Delsarte–Yudin bounds for 47 pure states on ℂP² with the logarithmic repulsion −ln r

N = 47 pure states of a system with 3 levels act as classical particles. Unit vectors x and y have the distance r = √(1 − |⟨x,y⟩|²). The energy E sums −ln r over all 1081 pairs, and E₀ is its minimum.

Bounds are rounded outwards (lower ones down, upper ones up). Gaps come from the printed bounds, and shares of the gap are rounded so that they add up.

With t = |⟨x,y⟩|², a pair has f(t) = −½ ln(1 − t). The zonal polynomials of ℂP² are P₁ = (3t − 1)/2, P₂ = (10t² − 8t + 1)/3, P₃ = (35t³ − 45t² + 15t − 1)/4, P₄ = (126t⁴ − 224t³ + 126t² − 24t + 1)/5, P₅ = (462t⁵ − 1050t⁴ + 840t³ − 280t² + 35t − 1)/6, … By the addition theorem, each structure factor S_k = 1 + (2/47) Σ_pairs P_k(t) is a sum of squares. For h = Σ c_k P_k,
E = 1104.5 c₀ − 23.5 h(1) + Σ_pairs (f − h) + 23.5 Σ_(k≥1) c_k S_k,
so E₀ ≥ 1104.5 c₀ − 23.5 h(1) if h ≤ f and c₁, c₂, … ≥ 0.

Where should h touch f? The uniform moments are ⟨t^j⟩ = 1/3, 1/6, 1/10, 1/15, 1/21, … If S₁ to S_m vanished, a particle's 46 partners would have Σ t^j = 47⟨t^j⟩ − 1 = 44/3, 41/6, 37/10, 32/15, 26/21, … up to j = m. Rule m, the Gauss or Radau quadrature for these sums, puts w partners at each root t of a polynomial. As f's derivatives are nonnegative, its Hermite interpolant there is an h ≤ f. Each has c_k ≥ 0, and proves E₀ ≥ 23.5 Σ w f. The last column is the rule's own 1 + Σ w P_(m+1)(t), which no real configuration can make negative. All entries are calculated from the unrounded t and w.
m | polynomial | t (w) | f(t) | lower bound | S_(m+1)
1 | 69t − 22 | 0.319 (46) | 0.1920 | 207.5 | −7.2
2 | t(88t − 41) | 0 (14.52), 0.466 (31.48) | 0, 0.3136 | 231.98 | −4.5
3 | 380t² − 268t + 29 | 0.133 (26.55), 0.572 (19.45) | 0.07163, 0.4241 | 238.557 | −1.1
4 | t(145t² − 115t + 17) | 0 (5.07), 0.197 (24.38), 0.597 (16.55) | 0, 0.1094, 0.4539 | 239.248 | 1.5
At m = 5, 385t³ − 135t² − 75t + 13 has a root outside (0, 1). Rule 4 has S₆ = 3.3, S₇ = −1.4, S₈ = 1.3, S₉ = 1.2, S₁₀ = 1.4.

For an explicit h of degree 4, round the nodes to 0, 0.2, 0.2, 0.6, 0.6 (doubled where h is tangent). Calculated unrounded and shown to 6 decimals, f's divided differences are
order 0: 0, 0.111572, 0.111572, 0.458145, 0.458145
order 1: 0.557859, 0.625, 0.866434, 1.25
order 2: 0.335706, 0.603585, 0.958915
order 3: 0.446466, 0.888325
order 4: 0.736433
h = 0.557859t + 0.335706t(t − 0.2) + 0.446466t(t − 0.2)² + 0.736433t(t − 0.2)²(t − 0.6)
= 0.490902t + 0.363321t² − 0.289967t³ + 0.736433t⁴
= 0.244286 + 0.629489 P₁ + 0.281204 P₂ + 0.116485 P₃ + 0.029224 P₄.
Here f − h = t(t − 0.2)²(t − 0.6)² f⁽⁵⁾(ξ)/120 ≥ 0, h(1) = 1.300688 and E₀ ≥ 239.24.

Rule 4 violates S₇ ≥ 0. Linear programs go further, with h ≤ f proved in interval arithmetic.
degree | k > 4 held at S_k ≈ 0 | nearest shells t (w) with w ≥ 0.01, uncertified | lower bound | next S_k ≤ −0.002 (k ≤ 18) | seconds
7 | 7 | 0.038 (8.62), 0.221 (21.33), 0.6 (16.05) | 239.294 | S₈ = −0.12 | 0.06
8 | 7, 8 | 0.055 (8.06), 0.225 (20.48), 0.601 (15.99) | 239.298 | – | 0.06

The best of 1000 numerical descents has, numerically, 28 kinds of site, with t from 0.001 to 0.686. Its verified energy gives 239.298 ≤ E₀ ≤ 239.483. Random positions average 270.25, so the correlation energy (the amount that the upper bound saves) is 30.77. Relative to the correlation energy, the gap is 104% at degree 1, 24% at 2, 3.0% at 3, 0.76% at 4, 0.61% at 7 and 0.60% at 8.

Of the remaining gap of 0.185, Σ (f − h) supplies 51.8% (all shares are uncertified, and from unrounded values). Here the trial's pairs are assigned to the relaxed optimum's nearest shell in t:
r | partners, relaxed | partners, trial | share of gap
0.632 | 16.0 | 16.38 | 43.6%
0.880 | 20.5 | 16.89 | 7.6%
0.972 | 8.06 | 11.19 | 0.5%
1.000 | 1.46 | 1.53 | 0.1%
The S_k supply 48.2%. Forbidding P_k at degree 8 adds the last column to the relative gap. A 0 means zero within the solvers' tolerance.
k | c_k | relaxed S_k | trial S_k | share of gap | loss
1 | 0.629 | 0 | 3.1×10⁻⁶ | under 0.1% | 616%
2 | 0.281 | 0 | 0.00013 | 0.5% | 87%
3 | 0.116 | 0 | 0.0025 | 3.7% | 22%
4 | 0.0295 | 0 | 0.030 | 11.2% | 1.9%
5 | 0 | 1.8 | 2.2 | 0% | 0
6 | 0 | 2.5 | 1.5 | 0% | 0
7 | 0.00300 | 0 | 0.58 | 22.1% | 0.16%
8 | 0.00144 | 0 | 0.58 | 10.7% | 0.013%

No slack term can exceed the gap, so a ground state has every r ≥ 0.29 (by interval bounds on the last f − h; the trial's least is 0.560) and S₁ ≤ 0.185/(23.5c₁) ≤ 0.013.